Casimir inequalities for the spin-(½, 5/2, ½) Heisenberg distorted diamond chain

Each cell n ∈ ℤ has spins aₙ, bₙ and cₙ of lengths ½, 5/2 and ½ (ħ = 1), and

H = Σₙ [2 (aₙ·bₙ + cₙ·aₙ₊₁) + 3 bₙ·cₙ + 4 (aₙ·cₙ + bₙ·aₙ₊₁)].

Bound the ground-state energy per cell, e, in exact rationals by adding angular momenta.

Bounds and percentage ranges are rounded outwards (lower ends down, upper ends up), but a fraction's decimal after ≈ is rounded to the nearest. The gap and percentages come from the printed bounds.

Averaged over n, let x = ⟨aₙ·bₙ⟩, y = ⟨cₙ·aₙ₊₁⟩, z = ⟨bₙ·cₙ⟩, u = ⟨aₙ·cₙ⟩ and v = ⟨bₙ·aₙ₊₁⟩, so that e = 2x + 2y + 3z + 4u + 4v. A block here is two groups of spins, with one coupling inside each and one between them. The pairs in a group of total length A add up to [A(A + 1) − Σs(s + 1)]/2, and groups of lengths A ≥ B have a scalar product in [−B(A + 1), AB]. A block's lowest level is a linear inequality on the means, and a linear program combines these.

Single bonds give x ≥ −7/4, y ≥ −3/4, z ≥ −7/4, u ≥ −3/4 and v ≥ −7/4, so e ≥ −7/2 − 3/2 − 21/4 − 3 − 7 = −81/4 = −20.25.

Blocks of three spins:
- With a₁ + c₁ of length 0 or 1, 2 b₁·(a₁ + c₁) + 7 a₁·c₁ is at least 0 − 21/4 = −21/4 or −7 + 7/4 = −21/4, so 2x + 2z + 7u ≥ −21/4 (the last optimum had −49/4).
- With a₁ + b₁ of length 2 or 3, 6 c₁·(a₁ + b₁) + a₁·b₁ is at least −9 − 7/4 = −43/4 or −12 + 5/4 = −43/4, so x + 6z + 6u ≥ −43/4 (was −67/4).
- a₂·(b₁ + b₂) ≥ −½×(5 + 1), so x + v ≥ −3 (was −7/2).
- With b₁ + c₁ of length 2 or 3, 6 a₂·(b₁ + c₁) + b₁·c₁ is at least −9 − 7/4 = −43/4 or −12 + 5/4 = −43/4, so 6y + z + 6v ≥ −43/4 (was −67/4).
Then e = (4/15)(2x + 2z + 7u) + (16/45)(x + 6z + 6u) + (10/9)(x + v) + (1/3)(6y + z + 6v) + (8/9)v ≥ −7/5 − 172/45 − 10/3 − 43/12 − 14/9 = −493/36 ≈ −13.6944. An optimal point is x = −5/4, y = 17/72, z = −5/3, u = 1/12, v = −7/4. Such blocks of four, five or six gain nothing in x, y, z, u and v alone.

Bring in the uncoupled p = ⟨bₙ·bₙ₊₁⟩ and q = ⟨bₙ·cₙ₊₁⟩, which must cancel in the end:
- With b₁ + b₂ + c₂ of length ½, 3/2, 5/2, 7/2, 9/2 or 11/2, 11 a₂·(b₁ + b₂ + c₂) + b₁·b₂ + b₁·c₂ + b₂·c₂ is at least −17, −21, −24, −26, −27 or −27, so 11x + z + 11u + 11v + p + q ≥ −27.
- With b₂ + c₂ of length 2 or 3, −6 b₁·(b₂ + c₂) + 5 b₂·c₂ is at least −30 − 35/4 = −155/4 or −45 + 25/4 = −155/4, so 5z − 6p − 6q ≥ −155/4.
Then e = (2/5)(x + 6z + 6u) + (8/55)(11x + z + 11u + 11v + p + q) + (1/3)(6y + z + 6v) + (4/165)(5z − 6p − 6q) + (2/5)v ≥ −43/10 − 216/55 − 43/12 − 31/33 − 7/10 = −269/20 = −13.45. An optimal point is x = −23/20, y = 1/4, z = −7/4, u = 3/20, v = −7/4, p = 23/4, q = −3/4.

Bring in the uncoupled r = ⟨aₙ·aₙ₊₁⟩ and t = ⟨bₙ·aₙ₊₂⟩, which must cancel in the end:
- With b₁ + b₂ + c₂ + a₃ of length 0, 1, 2, 3, 4, 5 or 6, 8 a₂·(b₁ + b₂ + c₂ + a₃) + b₁·b₂ + b₁·c₂ + b₁·a₃ + b₂·c₂ + b₂·a₃ + c₂·a₃ is at least −19/2, −33/2, −37/2, −39/2, −39/2, −37/2 or −33/2, so 8x + y + z + 8u + 9v + p + q + 8r + t ≥ −39/2.
- With c₁ + a₂ of length 0 or 1, 2 b₁·(c₁ + a₂) + 7 c₁·a₂ is at least 0 − 21/4 = −21/4 or −7 + 7/4 = −21/4, so 7y + 2z + 2v ≥ −21/4.
- With b₂ + c₂ + a₃ of length 3/2, 5/2 or 7/2, −b₁·(b₂ + c₂ + a₃) + b₂·c₂ + b₂·a₃ + c₂·a₃ is at least −15/4 − 13/4 = −7, −25/4 − 3/4 = −7 or −35/4 + 11/4 = −6, so y + z + v − p − q − t ≥ −7.
- With a₁ + c₁ of length 0 or 1, −2 a₂·(a₁ + c₁) + a₁·c₁ is at least 0 − 3/4 = −3/4 or −1 + 1/4 = −3/4, so −2y + u − 2r ≥ −3/4.
Then e = (2/9)(8x + y + z + 8u + 9v + p + q + 8r + t) + (2/9)(x + 6z + 6u) + (14/45)(7y + 2z + 2v) + (26/135)(6y + z + 6v) + (2/9)(y + z + v − p − q − t) + (8/9)(−2y + u − 2r) + (11/27)z ≥ −13/3 − 43/18 − 49/30 − 559/270 − 14/9 − 2/3 − 77/108 = −481/36 ≈ −13.3611. An optimal point is x = −13/12, y = 1/4, z = −7/4, u = 5/36, v = −7/4, p = 67/12, q = −3/4, r = 7/36, t = −13/12.

All two-group blocks of up to six among seven consecutive spins (ordered a₁, b₁, c₁, a₂, …), with 18 unknowns, stay at −481/36. The uncoupled p, q, r and t were picked with hindsight, by trying subsets of the means in this program's certificate.

From above, take products of blocks in which two groups at full length are coupled to their least total spin. The projection theorem gives the moments, and a bond between blocks has their product. Periods of 1, 2 and 3 cells were searched.
- Single spins, repeated every cell: point a₁, c₁ up and b₁ down. Then x = −5/4, y = 1/4, z = −5/4, u = 1/4 and v = −5/4, so e ≤ −39/4 = −9.75.
- Pairs, repeated every cell: couple b₁ with c₁ to total spin 2, pointing down, so that ⟨b₁·c₁⟩ = −7/4, ⟨bᶻ₁⟩ = −7/3 and ⟨cᶻ₁⟩ = 1/3; point a₁ up. Then x = −7/6, y = 1/6, z = −7/4, u = 1/6 and v = −7/6, so e ≤ −45/4 = −11.25.
- Up to five spins, repeated every cell: couple b₁ with c₁ + a₂ (spin 1) to total spin 3/2, pointing up, so that, for example, ⟨b₁·c₁⟩ = −7/4, ⟨bᶻ₁⟩ = 21/10 and ⟨cᶻ₁⟩ = −3/10. Then x = −63/100, y = 1/4, z = −7/4, u = 9/100 and v = −7/4, so e ≤ −253/20 = −12.65.

Numerically, locally translation-invariant density matrices on 8 spins certify e ≥ −13.0301 (3 s for the best cluster tried), and a matrix-product state of bond dimension 32 certifies e ≤ −13.0278 (1 s). The gap between the rational bounds −481/36 and −253/20 is 0.711, about 5.5% of |e| ≈ 13.0278. By the numerical bounds, the rational lower bound's own error is 46 to 47% of that gap.

The matrix-product state has x = −1.0665, y = 0.2372, z = −1.7435, u = 0.1348, v = −1.6696, p = 4.8796, q = −0.5993, r = 0.1733 and t = −0.8496 (uncertified). Its excess over −481/36 is the sum of each inequality's slack times its multiplier:

inequality | slack | multiplier | product
8x + y + z + 8u + 9v + p + q + 8r + t ≥ −39/2 | 0.3308 | 2/9 | 0.0735
x + 6z + 6u ≥ −43/4 | 0.0313 | 2/9 | 0.0070
7y + 2z + 2v ≥ −21/4 | 0.0842 | 14/45 | 0.0262
6y + z + 6v ≥ −43/4 | 0.4121 | 26/135 | 0.0794
y + z + v − p − q − t ≥ −7 | 0.3934 | 2/9 | 0.0874
−2y + u − 2r ≥ −3/4 | 0.0638 | 8/9 | 0.0567
z ≥ −7/4 | 0.0065 | 11/27 | 0.0026

These products, from the rounded means, add up to 0.3328.

With coupling J on the u and v bonds, e = 2x + 2y + 3z + Ju + Jv. Keep to coupled pairs. Other blocks then matter too:
- With b₁ + a₂ of length 2 or 3, 6 c₁·(b₁ + a₂) + b₁·a₂ is at least −9 − 7/4 = −43/4 or −12 + 5/4 = −43/4, so 6y + 6z + v ≥ −43/4.
- a₂·(c₁ + b₂) ≥ −½×(3 + 1), so x + y ≥ −2.
- a₂·(b₁ + c₂) ≥ −½×(3 + 1), so u + v ≥ −2.

J | optimal x, y, z, u, v | e ≥
0 to 1/3 | −7/4, −1/4, −7/4, 1/4, 5/4 | −37/4 + (3/2)J
1/3 to 15/8 | −7/4, 1/6, −7/4, 1/4, −5/4 | −101/12 − J
15/8 to 13/6 | −3/2, 1/6, −41/24, 1/6, −3/2 | −187/24 − (4/3)J
13/6 to 72/29 | −5/4, 1/4, −7/4, 1/6, −7/4 | −29/4 − (19/12)J
72/29 to 10/3 | −187/148, 33/148, −247/148, 13/148, −257/148 | −1049/148 − (61/37)J
10/3 to 22/3 | −5/4, 17/72, −5/3, 1/12, −7/4 | −253/36 − (5/3)J
22/3 to 12 | −1/4, 5/24, −3/2, −1/4, −7/4 | −55/12 − 2J